A four-state model of the double occupancy of O5 in nitroethylene, bounded by hand

Nitroethylene, C₂H₃NO₂, is the planar all-trans zigzag CH₂–CH(NO₂), numbered 1 to 2 in that order, with N3(O4, O5) on C2. Its chain bonds lie in the yz plane at ±30° to +y, with the even atoms towards +z, and all its angles are 120°, with the zigzag continued by the NO₂ on C2. It has C1–C2 = 1.33, C2–N3 = 1.45, N3–O4 = 1.23 and C–H = 1.09 Å. Take the Coulomb Hamiltonian Ĥ of 6 π electrons (32 more are frozen) in 5 orbitals: π₁² π₂² π₃² of Hartree–Fock (RHF) in cc-pVDZ, and the 2 virtual π combinations closest to the STO-3G space. A is the double occupancy of O5, n↑n↓ in its atomic π orbital. Atomic orbitals are the valence STO-3G functions, projected on the active orbitals and Löwdin-orthogonalized.

Keep only the RHF determinant Φ and the normalized parts π₂² → π₄² of ĤΦ, π₂ → π₄ of AΦ and π₃² → π₅² of ĤΦ. In that order, rounding defines a finite model. With rows separated by semicolons, the energy above Φ's, in 0.01 Eh, is
H = [0, 11, 0, 9; 11, 67, −5, 0; 0, −5, 39, 0; 9, 0, 0, 86],
and A = 0.548 + 0.01B, with
B = [0, 11, 35, 0; 11, −37, 20, 0; 35, 20, −12, 0; 0, 0, 0, 7].
Enclose ⟨B⟩ in the lowest eigenvector ψ of H, whose eigenvalue is E₀. Bounds are rounded outwards.

The bounds on s² and 2sΔ, and the second proof's energy U, are rounded up before they are used. Widths and the percentage come from the printed numbers.

Without its first row and column, H has Gershgorin discs that start at 67 − 5 = 62, 39 − 5 = 34 and 86. By interlacing, its second eigenvalue is at least β = 34. The discs of B give −68 ≤ B ≤ 46. A trial vector with mean energy U and variance σ² is within an angle of ψ whose sine s obeys s² ≤ σ²/(σ² + (β − U)²). If B has mean b and variance Δ² in it, splitting ψ along and across it gives b − 2sΔ − s²(b + 68) ≤ ⟨B⟩ ≤ b + 2sΔ + s²(46 − b).

Φ itself has U = b = 0, σ² = 11² + 9² = 202 and Δ² = 11² + 35² = 1346. So s² ≤ 202/(202 + 34²) ≈ 0.149, 2sΔ ≤ 28.4, and ⟨B⟩ lies in [−39, 36].

First-order perturbation theory gives (1, −11/67, 0/39, −9/86), and 20 times that rounds to v = (20, −3, 0, −2). Then v·v = 413, Hv = (−51, 19, 15, 8) and Bv = (−33, 331, 640, −14), so U = −1093/413 ≈ −2.646489, σ² = 3251/413 − U² ≈ 0.86777, b = −1625/413 ≈ −3.935 and Δ² = 520446/413 − b² ≈ 1245. So s² ≤ 0.86777/(0.86777 + 36.646²) ≈ 0.000646, 2sΔ ≤ 1.80, and ⟨B⟩ lies in [−5.8, −2.1].

Correcting each entry but the first by its residual over H_ii − U gives (20, −3 − 11.1/69.6, −15/41.6, −2 − 2.7/88.6), and 5 times that rounds to v = (100, −16, −2, −10). Then v·v = 10360, Hv = (−266, 38, 2, 40) and Bv = (−246, 1652, 3204, −70), so U = −27612/10360 ≈ −2.6652510, σ² = 73804/10360 − U² ≈ 0.020376, b = −56740/10360 ≈ −5.477 and Δ² = 13060136/10360 − b² ≈ 1231. So s² ≤ 0.020376/(0.020376 + 36.665²) ≈ 1.52×10⁻⁵, 2sΔ ≤ 0.274, and ⟨B⟩ lies in [−5.76, −5.20].

A second proof needs no gap. If H + λB − L is positive, its mean in ψ gives λ⟨B⟩ ≥ L − E₀ ≥ L − U, with U = −2.66525 from the last v. Each L is just under the lowest eigenvalue of H + λB, found numerically, at the best of 12 round λ of each sign. For λ = 0.002 and L = −2.67642 that matrix is [2.67642, 11.022, 0.07, 9; 11.022, 69.60242, −4.96, 0; 0.07, −4.96, 41.65242, 0; 9, 0, 0, 88.69042]. Eliminating from the last row up, exactly but shown rounded, leaves [1.763131, 11.022, 0.07; 11.022, 69.60242, −4.96; 0.07, −4.96, 41.65242], then [1.763013, 11.030336; 11.030336, 69.01178], and finally 1.763013 − 11.030336²/69.01178 ≈ 5×10⁻⁶. All pivots are positive, so ⟨B⟩ ≥ (−2.67642 + 2.66525)/0.002 = −5.585.

For λ = −0.002 and L = −2.65484 that matrix is [2.65484, 10.978, −0.07, 9; 10.978, 69.72884, −5.04, 0; −0.07, −5.04, 41.67884, 0; 9, 0, 0, 88.64084]. Eliminating from the last row up, exactly but shown rounded, leaves [1.74104, 10.978, −0.07; 10.978, 69.72884, −5.04; −0.07, −5.04, 41.67884], then [1.740922, 10.969535; 10.969535, 69.11938], and finally 1.740922 − 10.969535²/69.11938 ≈ 1×10⁻⁵. All pivots are positive, so ⟨B⟩ ≤ (−2.65484 + 2.66525)/(−0.002) = −5.205.

The second proof's interval is 1.5 times narrower than the first proof's best. Together they put ⟨B⟩ in [−5.585, −5.205], and this model's ⟨A⟩ in [0.49215, 0.49595]. Diagonalization (uncertified) gives E₀ = −2.66551, a second eigenvalue of 38.2 against β = 34, and ⟨B⟩ = −5.396, of whose size the width is 7.0%. With all ¹A′ states of these orbitals, ⟨A⟩ would be 0.436; the bounds cover neither the truncation nor the rounding.